Hydrogen in a spherical cavity: hypervirial bounds

In atomic units, H = −½∇² − 1/r acts in the 3D continuum region r < 10, with ψ = 0 at r = 10. Use moments of the density to locate E, the second level with ℓ = 2, and its force on the wall at r = R = 10, meaning −∂E/∂R at fixed potential. Levels are counted within that sector.

Bounds, including intermediate ones, are rounded outwards (lower ones down, upper ones up). Gaps come from the printed numbers.

With r = 10x and e = 200E, u = r × (radial function) obeys −u″ + Qu = eu, where Q = 6/x² − 20/x. Let ∫u² dx = 1 and w = u′(1)². For g(0) = 0, the commutator with g∂ + ∂g gives ⟨Dg⟩ = g(1)w, where Dg = ½g‴ + 2(e − Q)g′ − Q′g. So
  g = x: w = 2e + 20⟨1/x⟩
  g = x²: w = 4e⟨x⟩ − 12⟨1/x⟩ + 60
  g = x³: w = 6e⟨x²⟩ − 21 + 100⟨x⟩
  g = x⁴: w = 8e⟨x³⟩ − 24⟨x⟩ + 140⟨x²⟩
  g = x⁵: w = 10e⟨x⁴⟩ − 18⟨x²⟩ + 180⟨x³⟩
  g = x⁶: w = 12e⟨x⁵⟩ + 220⟨x⁴⟩
  g = x⁷: w = 14e⟨x⁶⟩ + 33⟨x⁴⟩ + 260⟨x⁵⟩
  g = x⁸: w = 16e⟨x⁷⟩ + 84⟨x⁵⟩ + 300⟨x⁶⟩
If Dg > 0 inside and g(1) ≤ 0, the two sides have opposite signs, so no level has that e. Dg is linear in e, so checking two energies excludes all between. The windows below are placed knowing the levels, from local-energy bounds.

g = x − 7x² + 126x³ − 1000x⁴ + 3014x⁵ − 4184x⁶ + 2731x⁷ − 681x⁸ has g(1) = 0 and
  x·Dg = e(2x − 28x² + 756x³ − 8000x⁴ + 30140x⁵ − 50208x⁶ + 38234x⁷ − 10896x⁸) + 104 − 3066x + 36600x² − 194252x³ + 542520x⁴ − 830357x⁵ + 652856x⁶ − 204300x⁷.
At e = 11 that is 104 − 3044x + 36292x² − 185936x³ + 454520x⁴ − 498817x⁵ + 100568x⁶ + 216274x⁷ − 119856x⁸, which stays above 2.9 on 0 < x < 1, coming closest near x = 0.74.
At e = 15 that is 104 − 3036x + 36180x² − 182912x³ + 422520x⁴ − 378257x⁵ − 100264x⁶ + 369210x⁷ − 163440x⁸, which stays above 0.23 on 0 < x < 1, coming closest near x = 0.37.
This excludes 11 ≤ e ≤ 15.

g = 2x − 37x² + 329x³ − 1591x⁴ + 4323x⁵ − 6774x⁶ + 6078x⁷ − 2903x⁸ + 573x⁹ has g(1) = 0 and
  x·Dg = e(4x − 148x² + 1974x³ − 12728x⁴ + 43230x⁵ − 81288x⁶ + 85092x⁷ − 46448x⁸ + 10314x⁹) + 484 − 9129x + 71084x² − 300554x³ + 778140x⁴ − 1289706x⁵ + 1336428x⁶ − 781512x⁷ + 194820x⁸.
At e = 22 that is 484 − 9041x + 67828x² − 257126x³ + 498124x⁴ − 338646x⁵ − 451908x⁶ + 1090512x⁷ − 827036x⁸ + 226908x⁹, which stays above 0.52 on 0 < x < 1, coming closest near x = 0.65.
At e = 28 that is 484 − 9017x + 66940x² − 245282x³ + 421756x⁴ − 79266x⁵ − 939636x⁶ + 1601064x⁷ − 1105724x⁸ + 288792x⁹, which stays above 0.16 on 0 < x < 1, coming closest near x = 0.73.
This excludes 22 ≤ e ≤ 28.

Local-energy bounds show that the second level is the only one between e = 28 and 72, with the next Δ ≈ 63.8 higher. For each degree of g, linear programs extend chains of excluded windows inwards from those two values until the steps become small, each aimed part of the way to the known level and checked exactly. On what is left, any g with g(1) = 1 puts w between the extremes of Dg.
degree | new windows | e ≥ | e ≤ | gap/Δ | w ≥ | w ≤ | seconds
4 | 0 | 28 | 72 | 0.69 | – | – | 0.05
6 | 0 | 28 | 72 | 0.69 | – | – | 0.06
8 | 0 | 28 | 72 | 0.69 | – | – | 0.09
10 | 3 | 35 | 72 | 0.58 | – | – | 0.2
12 | 16 | 39.0 | 42.5 | 0.055 | 121.6 | 128.9 | 0.7
14 | 13 | 40.29 | 40.82 | 0.0083 | 124.3 | 125.4 | 0.7
16 | 13 | 40.459 | 40.503 | 6.9e-4 | 124.658 | 124.748 | 0.9
The best of these give 0.20229 ≤ E ≤ 0.20252, and the force w/(2R³) = w/2000 lies between 0.062329 and 0.062374.

The eigenfunction has e ≈ 40.5, ⟨1/x⟩ ≈ 2.187, ⟨x⟩ ≈ 0.5617 and ⟨x²⟩ ≈ 0.3686 (uncertified), so the first relation reads w ≈ 81.0 + 43.7 ≈ 125.